A donor off centre in a square quantum well in a magnetic field

An electron between hard walls at z = 0 and 0.5 has H = ½(p + A)² − 1/r, with r measured from z = 0.0625 on the axis, and A = 2.5(−y, x), in effective atomic units. In the continuum, enclose E, the lowest level with L_z = 0, measured from 2π² + 2.5.

Bounds are rounded outwards (lower ones down, upper ones up), with the costs Δ rounded down, and θ and the lowest K up. Percentages come from the printed bounds, and the one after “at most” is rounded up.

With ρ the distance in the plane, 1/r ≤ 1/ρ, and dropping the diamagnetic term gives the two-dimensional level n = 1/2, E ≥ −2 − 2.5, the last term being B(L_z − 1)/2.

Subband n is sin(nπz/0.5). The next six subbands, 2, 3, 4, 5, 6 and 7, cost 3, 8, 15, 24, 35 and 48 times 2π² more than the lowest, or at least Δ = 59.2, 157, 296, 473, 690 and 947. Hydrogen's ground state and the diamagnetic inequality give ⟨1/r⟩ ≤ √(2⟨K⟩) for the whole kinetic energy K. The ratio of that bound to K's excess over the threshold falls as K grows. So in the higher subbands it is greatest at their lowest K, about 81.5, where it's √163/59.2 ≤ θ = 0.22. So 0.78Δ is left after the attraction. Let V(ρ) be the elements of 1/r from the lowest subband, with V₁ the diagonal one. Keeping that subband alone, the planar well of depth V₁ bounds E from above. Completing a square with each higher subband's remaining cost gives the deeper well W = V₁ + ΣV²/(0.78Δ), which bounds it from below. The table shows three of the V. Its W sums five, unrounded, and charges the rest of the variance to the sixth Δ.
ρ | 1/ρ | V₁ | V to 2 | V to 3 | V to 4 | variance of 1/r | W | 0.81/ρ − 0.17 + 3.125ρ²
0.02 | 50.0 | 7.83 | 5.5 | 3.8 | 2.7 | 58 | 8.64 | 40.3
0.03 | 33.3 | 7.28 | 4.5 | 2.8 | 1.7 | 33 | 7.80 | 26.8
0.05 | 20.0 | 6.49 | 3.4 | 1.6 | 0.79 | 15 | 6.76 | 16.0
0.08 | 12.5 | 5.65 | 2.3 | 0.79 | 0.26 | 6.2 | 5.77 | 9.98
0.1 | 10.0 | 5.20 | 1.9 | 0.49 | 0.12 | 3.8 | 5.28 | 7.96
0.2 | 5.00 | 3.69 | 0.73 | 0.020 | −0.0050 | 0.53 | 3.70 | 4.01
0.3 | 3.33 | 2.80 | 0.34 | −0.030 | 5.3e-4 | 0.12 | 2.81 | 2.81
0.5 | 2.00 | 1.86 | 0.10 | −0.020 | 0.0034 | 0.011 | 1.86 | 2.23
0.7 | 1.43 | 1.37 | 0.042 | −0.0098 | 0.0022 | 0.0019 | 1.37 | 2.52
1 | 1.00 | 0.979 | 0.016 | −0.0040 | 0.0010 | 2.6e-4 | 0.979 | 3.77
The last column is proved to exceed W, so E ≥ −2.5 + 0.17 − 0.81²/(2·0.5²) ≥ −3.65. The mean squared separation along z is 0.25·(43/192 − 0.5/π²) ≈ 0.0433, so far out V₁ ≈ 1/ρ − 0.0217/ρ³.

Fine staircases put V₁'s level between −2.2661 and −2.2602, so E ≤ −2.2602. All the V² add up to the variance of 1/r in the lowest subband, so W's sum can stop after a few terms, with the remainder charged to the next Δ:
terms | next Δ | lower | gap/binding | seconds
0 | 59.2 | −2.2858 | 1.1% | 0.4
1 | 157 | −2.2819 | 0.96% | 0.4
2 | 296 | −2.2813 | 0.93% | 0.5
3 | 473 | −2.2812 | 0.93% | 0.5
5 | 947 | −2.2811 | 0.92% | 0.5
So one subband misses at most 0.93% of the binding energy, which is taken at the upper bound. The staircases' own error is 28% of the last gap.

The one-subband state has ⟨ρ⟩ ≈ 0.471 and ⟨V₁⟩ ≈ 2.43, and ⟨V²⟩/Δ is 0.61/59.2 ≈ 0.010 for 2, 0.13/157 ≈ 8.3e-4 for 3, 0.054/296 ≈ 1.8e-4 for 4, 0.019/473 ≈ 4.0e-5 for 5 and 0.0052/690 ≈ 7.5e-6 for 6 (uncertified).

Scaling the whole geometry, with each E measured from its own subband:
width | θ | lower | upper | gap/binding
0.15 | 0.064 | −3.01134 | −3.00657 | 0.16%
0.3 | 0.13 | −2.6232 | −2.6128 | 0.40%
0.4 | 0.18 | −2.4350 | −2.4198 | 0.63%
0.5 | 0.22 | −2.2811 | −2.2602 | 0.92%
0.6 | 0.27 | −2.1525 | −2.1246 | 1.3%